Sturm sequences for a biaxial spin 4 in a field

A spin 4 has H = D(Sᶻ)² + bSᶻ + g[(S⁺)² + (S⁻)²]/2, in the sector of even Sᶻ. Enclose the two lowest levels E₀ and E₁ for
  (a) D = 3, b = 4, g = 2
  (b) D = −1, b = 4, g = 2
  (c) D = 3, b = 8, g = 3
  (d) D = 3, b = 1, g = 2

Bounds are rounded outwards (lower ones down, upper ones up), and square roots are rounded up. Percentages come from the rounded numbers as printed, and are rounded up.

(a) In the states with Sᶻ = 2k − 4, for k = 0 to 4, H is tridiagonal, and the squared element from k to k + 1 is cₖ = g²(k + 1)(2k + 1)(4 − k)(7 − 2k). The diagonal is d = (32, 4, 0, 20, 64), and c = (112, 360, 360, 112). With √c ≤ (10.6, 19, 19, 10.6), Gershgorin gives E₀ ≥ −38. Gaussian elimination writes H − E as a sum of squares, weighted by the pivots q₀ = d₀ − E and qₖ₊₁ = dₖ₊₁ − E − cₖ/qₖ. By Sylvester's law of inertia, as many are negative as there are levels below E. They are exact fractions, shown rounded:
E | pivots (rounded) | levels below E
−24 | 56.00, 26.00, 10.15, 8.55, 74.89 | 0
−23 | 55.00, 24.96, 8.58, 1.04, −20.98 | 1
7 | 25.00, −7.48, 41.13, 4.25, 30.63 | 1
8 | 24.00, −8.67, 33.54, 1.27, −32.46 | 2
So −24 < E₀ < −23 and 7 < E₁ < 8. E₁ − E₀ is 31 to within 3.3%.

(b) The diagonal is d = (−32, −12, 0, 4, 0), and c = (112, 360, 360, 112). With √c ≤ (10.6, 19, 19, 10.6), Gershgorin gives E₀ ≥ −42.6.
E | pivots (rounded) | levels below E
−39.3 | 7.30, 11.96, 9.19, 4.14, 12.26 | 0
−39.2 | 7.20, 11.64, 8.28, −0.26, 474.27 | 1
−25.7 | −6.30, 31.48, 14.26, 4.46, 0.59 | 1
−25.6 | −6.40, 31.10, 14.02, 3.93, −2.89 | 2
So −39.3 < E₀ < −39.2 and −25.7 < E₁ < −25.6. E₁ − E₀ is 13.6 to within 0.8%.

(c) The diagonal is d = (16, −4, 0, 28, 80), and c = (252, 810, 810, 252). With √c ≤ (15.9, 28.5, 28.5, 15.9), Gershgorin gives E₀ ≥ −57.
E | pivots (rounded) | levels below E
−40 | 56.00, 31.50, 14.29, 11.30, 97.70 | 0
−39 | 55.00, 30.42, 12.37, 1.53, −46.21 | 1
1 | 15.00, −21.80, 36.16, 4.60, 24.18 | 1
2 | 14.00, −24.00, 31.75, 0.49, −438.19 | 2
So −40 < E₀ < −39 and 1 < E₁ < 2. E₁ − E₀ is 41 to within 2.5%.

(d) The diagonal is d = (44, 10, 0, 14, 52), and c = (112, 360, 360, 112). With √c ≤ (10.6, 19, 19, 10.6), Gershgorin gives E₀ ≥ −38.
E | pivots (rounded) | levels below E
−23 | 67.00, 31.33, 11.51, 5.72, 55.42 | 0
−22 | 66.00, 30.30, 10.12, 0.43, −188.37 | 1
9 | 35.00, −2.20, 154.64, 2.67, 1.08 | 1
10 | 34.00, −3.29, 99.29, 0.37, −257.38 | 2
So −23 < E₀ < −22 and 9 < E₁ < 10. E₁ − E₀ is 32 to within 3.2%.